A one-dimensional cluster ABCD with contact forces

The real line holds one particle A of mass 1, one particle B of mass 3, one particle C of mass 1 and one particle D of mass 1. H = Σpᵢ²/2mᵢ + Σgᵢⱼδ(xᵢ − xⱼ) over six pairs (ħ = 1), where g(AB) = 2, g(AC) = 2, g(AD) = −1, g(BC) = −1, g(BD) = 1 and g(CD) = −2. Is ABCD stable, and where is the bottom E of its spectrum?

Decimal bounds are rounded outwards (lower ones down, upper ones up). Percentages come from the printed bounds.

A pair of reduced mass μ has the cusp exp(−κ|x|), with κ = −μg: κ(AB) = −2 × 3/4 = −3/2, κ(AC) = −2 × 1/2 = −1, κ(AD) = 1 × 1/2 = 1/2, κ(BC) = 1 × 3/4 = 3/4, κ(BD) = −1 × 3/4 = −3/4 and κ(CD) = 2 × 1/2 = 1. So AD is bound at −½ × 1/2 × 1 = −1/4, BC is bound at −½ × 3/4 × 1 = −3/8 and CD is bound at −½ × 1 × 2 = −1.

Hall–Post: the internal kinetic energy is the sum of the pairs' relative ones with weights (mᵢ + mⱼ)/6, and each weight divides that pair's energy. Dropping the AB, AC and BD repulsion leaves E ≥ −(1/4)/(1/3) − (3/8)/(2/3) − 1/(1/3) = −69/16 = −4.3125.

Barta: E is at least the least Hψ/ψ of any positive ψ. The product ψ of the six cusps cancels every δ, and decays in each gap at the rate a = Σκ of the pairs spanning it. With vᵢ = −∂ᵢ ln ψ/mᵢ, the twelve orderings up to reflection have
ordering | a | v | Hψ/ψ = −Σ½mv²
ABCD | −2, −1/2, 3/4 | 2, −1/2, −5/4, 3/4 | −55/16
ABDC | −2, −1/2, 3/4 | 2, −1/2, −5/4, 3/4 | −55/16
ACBD | −2, 3/4, 3/4 | 2, −11/4, 0, 3/4 | −97/16
ACDB | −2, 3/4, −3/2 | 2, −11/4, 9/4, −1/2 | −139/16
ADBC | −2, −9/4, 3/4 | 2, 1/4, −1, 3/4 | −61/16
ADCB | −2, −9/4, −3/2 | 2, 1/4, −3/4, −1/2 | −43/16
BACD | −3/2, −1/2, 3/4 | 1/2, −1, −5/4, 3/4 | −31/16
BADC | −3/2, −1/2, 3/4 | 1/2, −1, −5/4, 3/4 | −31/16
BCAD | −3/2, −9/4, 3/4 | 1/2, 3/4, −3, 3/4 | −87/16
BDAC | −3/2, 3/4, 3/4 | 1/2, −9/4, 0, 3/4 | −51/16
CABD | 3/4, 3/4, 3/4 | −3/4, 0, 0, 3/4 | −9/16
CBAD | 3/4, −9/4, 3/4 | −3/4, 1, −3, 3/4 | −105/16
The least value, in ACDB, proves E ≥ −139/16 = −8.6875. The rate between AD and BC is −9/4, so ψ is not normalizable and is no trial state.

The v need not be a gradient. Squaring ∂ᵢ + mᵢvᵢ proves E ≥ −max Σ½mv² whenever the separation speeds of two neighbours, before and after their exchange, add up to at least −2g: −4 for AB, −4 for AC, 2 for AD, 2 for BC, −2 for BD and 4 for CD. The optimum rounds to this, with v reversed and negated in mirror images.
ordering | v | Σ½mv²
ABCD | 0.09, −0.43, −0.26, 1.45 | 1.36645
ABDC | 0.07, −0.08, −1.09, 1.24 | 1.3749
ACBD | 0.07, −1.46, 0.42, 0.11 | 1.3389
ACDB | 0.01, −1.2, 1.21, 0 | 1.4521
ADBC | −0.2, 0.19, −0.49, 1.45 | 1.44945
ADCB | −0.82, −1.15, 0.44, 0.5 | 1.46925
BACD | 0.05, −0.1, −1.14, 1.09 | 1.2526
BADC | 0.05, −0.74, −0.63, 1.23 | 1.23245
BCAD | −0.13, 0.4, −1.16, 1.17 | 1.4626
BDAC | 0.01, −1.02, 1.06, −0.05 | 1.0834
CABD | 0.39, 0.19, −0.18, −0.02 | 0.1429
CBAD | −1.1, 0.37, −0.8, 0.81 | 1.4584
In ACDB, for instance, AC has −1.21 − 1.11 = −2.32 with CADB, CD has 2.41 + 1.59 = 4 with ADCB and DB has −1.21 − 0.31 = −1.52 with ACBD. Hence E ≥ −1.46925.

For an upper bound, let the rate in a gap depend freely on the two groups that it separates: a = 0.01 for A–BCD, 0.31 for B–ACD, 1.4 for C–ABD, 0.95 for D–ABC, 0.35 for AB–CD, 1.4 for AC–BD and 0.9 for AD–BC.
ordering | probability, rounded to sum to 1 | v | Σ½mv² | contacts Σga
ABCD | 0.2366 | −0.01, −17/150, −0.6, 0.95 | 0.6506 | 0.02 − 0.35 − 1.9 = −2.23
ABDC | 0.1605 | −0.01, −17/150, −1.05, 1.4 | 1.551 | 0.02 + 0.35 − 2.8 = −2.43
ACBD | 0.0591 | −0.01, −1.39, 0.15, 0.95 | 1.451 | 0.02 − 1.4 + 0.95 = −0.43
ACDB | 0.1813 | −0.01, −1.39, 1.09, 31/300 | 1.576 | 0.02 − 2.8 + 0.31 = −2.47
ADBC | 0.0624 | −0.01, −0.89, −1/6, 1.4 | 1.418 | −0.01 + 0.9 − 1.4 = −0.51
ADCB | 0.2819 | −0.01, −0.89, 0.59, 31/300 | 0.5862 | −0.01 − 1.8 − 0.31 = −2.12
BACD | 0.0076 | −31/300, −0.04, −0.6, 0.95 | 0.6481 | 0.62 + 0.7 − 1.9 = −0.58
BADC | 0.0052 | −31/300, −0.04, −1.05, 1.4 | 1.548 | 0.62 − 0.35 − 2.8 = −2.53
BCAD | 0.0030 | −31/300, −0.59, −0.05, 0.95 | 0.6426 | −0.31 + 1.8 − 0.95 = 0.54
BDAC | 0.0013 | −31/300, −1.09, 0, 1.4 | 1.590 | 0.31 − 1.4 + 2.8 = 1.71
CABD | 0.0004 | −1.4, 0, 0.15, 0.95 | 1.465 | 2.8 + 2.8 + 0.95 = 6.55
CBAD | 0.0007 | −1.4, 1/6, −0.05, 0.95 | 1.474 | −1.4 + 1.8 − 0.95 = −0.55
The unrounded entries give E ≤ −0.9849, and sums of 3, 8 and 24 such functions give −1.0248, −1.0641 and −1.0734 (1.3 s).

Against E ≤ −1.0734, relative gaps are 302% for Hall–Post, 709% for Barta and 36% for the unrounded v, whose bound is −1.4571 (30 ms). Dropping the AB repulsion costs less than 0.002. Dropping the AC repulsion lowers that to −1.581. Dropping the BD repulsion lowers that to −1.616.

The same bound on the fragments gives thresholds of at least −1.3118 for A + BCD, at least −1.1177 for B + ACD, −1 for AB + CD, −5/8 for AD + BC, at least −0.3751 for D + ABC, at least −0.2501 for C + ABD and 0 for AC + BD. The upper bound is not below the value for A + BCD, so stability is left open.